The kinetic energy of azete from energy bounds alone

Azete, C₃H₃N, is the planar ring N–CH–CH–CH, numbered 1 to 4 in that order. The ring atoms lie on a circle in the yz plane, with z pointing from its centre to N1 and numbers increasing from +z towards +y, and outside bonds are radial. It has N1–C2 = 1.28, C2–C3 = 1.55, C3–C4 = 1.34, C4–N1 = 1.55 and C–H = 1.09 Å. Ĥ is the Coulomb Hamiltonian of 4 π electrons (24 more are frozen) in 4 orbitals: π₁² π₂² of Hartree–Fock (RHF) in cc-pVDZ, and the 2 virtual π combinations closest to the STO-3G space. Its rounded integrals define a finite-basis problem, not the continuum one. Energies are in mEh, with totals counted from E(RHF) = −169.648 Eh. The Fock levels are π₁ −521 (34% on N1), π₂ −316 (34% on C3), π₃ 171 (32% on C2) and π₄ 360 (28% on C3). Percentages are uncertified weights of orbitals on atoms and, below, of vectors in excitations i → a of the RHF determinant (only the largest are listed).

ψ is the lowest of 20 ¹A′ states (in Cs), and A is the kinetic energy, ½Σp² over the 4 active electrons (in Eh). Operators are projected on these states. Enclose ⟨A⟩ in ψ from the concavity of the lowest energy of Ĥ + λA, using a sharp floor under the second level and these trial states, found anew at each λ in fixed orbitals: Ritz vectors in the Hartree–Fock determinant's Krylov spaces. Bounds are rounded outwards. Widths are taken from the printed bounds; other table entries, intermediate steps and diagnostics use unrounded values.

As exceptions, the worked example's bounds on ⟨A⟩, its δ, each λ* and ratios quoted in the text come from the printed numbers. The Ritz bound U is rounded up, and Temple's L down.

Shell by shell, RHF gives 2×1.074 (π₁) + 2×1.298 (π₂) ≈ 4.75. A's spectrum lies between A₋ = 4.57 and A₊ = 8.85. With ψ as a trial state, the lowest ¹A′ level of Ĥ + λ(A − 4.75) obeys E₀(λ) ≤ E₀(0) + λ(⟨A⟩ − 4.75). So ⟨A⟩ is enclosed by a Ritz bound U ≥ E₀(0) and Temple's L = E − σ²/(β − E) ≤ E₀(±λ), where E and σ are a trial state's mean energy and spread. β is the second level (at λ = 0, 64% π₂ → π₃) rounded down, and is proved by an untimed Cholesky factorization after lifting the lowest state. λ is in mEh per Eh.

Krylov 4 (4 functions) has U = −64.721. At λ = 50, L = −58.9919 − 13.327²/(251 + 58.9919) ≈ −59.565, so ⟨A⟩ ≥ 4.75 + (−59.565 + 64.721)/50 ≈ 4.853. At λ = −50, L = −73.1819 − 14.949²/(146 + 73.1819) ≈ −74.202, so ⟨A⟩ ≤ 4.75 + (−64.721 + 74.202)/50 ≈ 4.940.
λ | E | σ | β | L | ⟨A⟩
−200 | −124.824 | 23.4 | −73 | −135.355 | ≤ 5.104
−100 | −85.161 | 16.8 | 76 | −86.912 | ≤ 4.972
−50 | −73.182 | 14.9 | 146 | −74.202 | ≤ 4.940
−20 | −67.740 | 14.2 | 183 | −68.545 | ≤ 4.942
−10 | −66.174 | 14.0 | 194 | −66.928 | ≤ 4.971
0 | −64.722 | 13.8 | 205 | −65.431 | –
10 | −63.378 | 13.7 | 215 | −64.051 | ≥ 4.817
20 | −62.138 | 13.6 | 225 | −62.779 | ≥ 4.847
50 | −58.992 | 13.3 | 251 | −59.565 | ≥ 4.853
100 | −55.423 | 13.4 | 288 | −55.944 | ≥ 4.837
200 | −53.170 | 14.9 | 351 | −53.720 | ≥ 4.805

Summed over excited states, the uncertified curvature −E₀″(0) is χ = 2×0.151²/324 (44% π₂² → π₃²) + 2×0.180²/612 (32% π₁ π₂ → π₃²) + 2×0.370²/687 (39% π₁ → π₄) + 2×0.374²/956 (51% π₁ π₂ → π₃ π₄) + … ≈ 0.00112. If the uncertainty δ = U − L(0) = 0.710 and χ stayed constant, ±λ would give a width of 2δ/λ + χλ, which is least, 0.080, at λ* = √(1.420/0.00112) ≈ 36. Of the actual 0.087, rounding aside, about 66% comes from curvature, 21% from the error of U and the rest from the errors of L. Upper bounds E cannot replace L: doing so at λ = ±2 would claim [4.8886, 4.8908], and miss the true 4.8925.

For each trial space, trying round λ in a range set by λ*, the excitation gap and A's spread, and with the width in units of 0.148, the distance from RHF's 4.745 to the uncertified true 4.893:
trial | dimension | ms each | δ | λ* | best λ tried | lower | upper | width
RHF | 1 | <0.1 | 230 | 640 | 1000, −100 | A₋ | A₊ | 29
Krylov 2 | 2 | 0.1 | 23 | 200 | 200, −100 | 4.73 | 5.47 | 5.0
Krylov 4 | 4 | 0.2 | 0.71 | 36 | ±50 | 4.853 | 4.940 | 0.59
Krylov 6 | 6 | 0.3 | 0.0096 | 4.1 | ±5 | 4.8879 | 4.8974 | 0.064
Krylov 8 | 8 | 0.4 | 0.00027 | 0.69 | ±0.5 | 4.8916 | 4.8934 | 0.012

From Krylov 4 to Krylov 8, δ shrinks 2600-fold and the width 48-fold. The RHF value, 4.74533, is first excluded by Krylov 4, and Krylov 8 proves that correlation in this space raises ⟨A⟩ by 0.1462 to 0.1481 Eh. Of the uncertified shift, 0.148, changes of occupation (chiefly π₁ −0.071, π₂ −0.119, π₃ +0.121 and π₄ +0.069) supply 0.171. The other −0.023 is off-diagonal, A_pq times the density matrix, with its largest terms from π₂–π₃ (2×0.120×(−0.0490) ≈ −0.012), π₁–π₃ (2×0.153×(−0.0132) ≈ −0.0040) and π₁–π₂ (2×0.183×(−0.00900) ≈ −0.0033).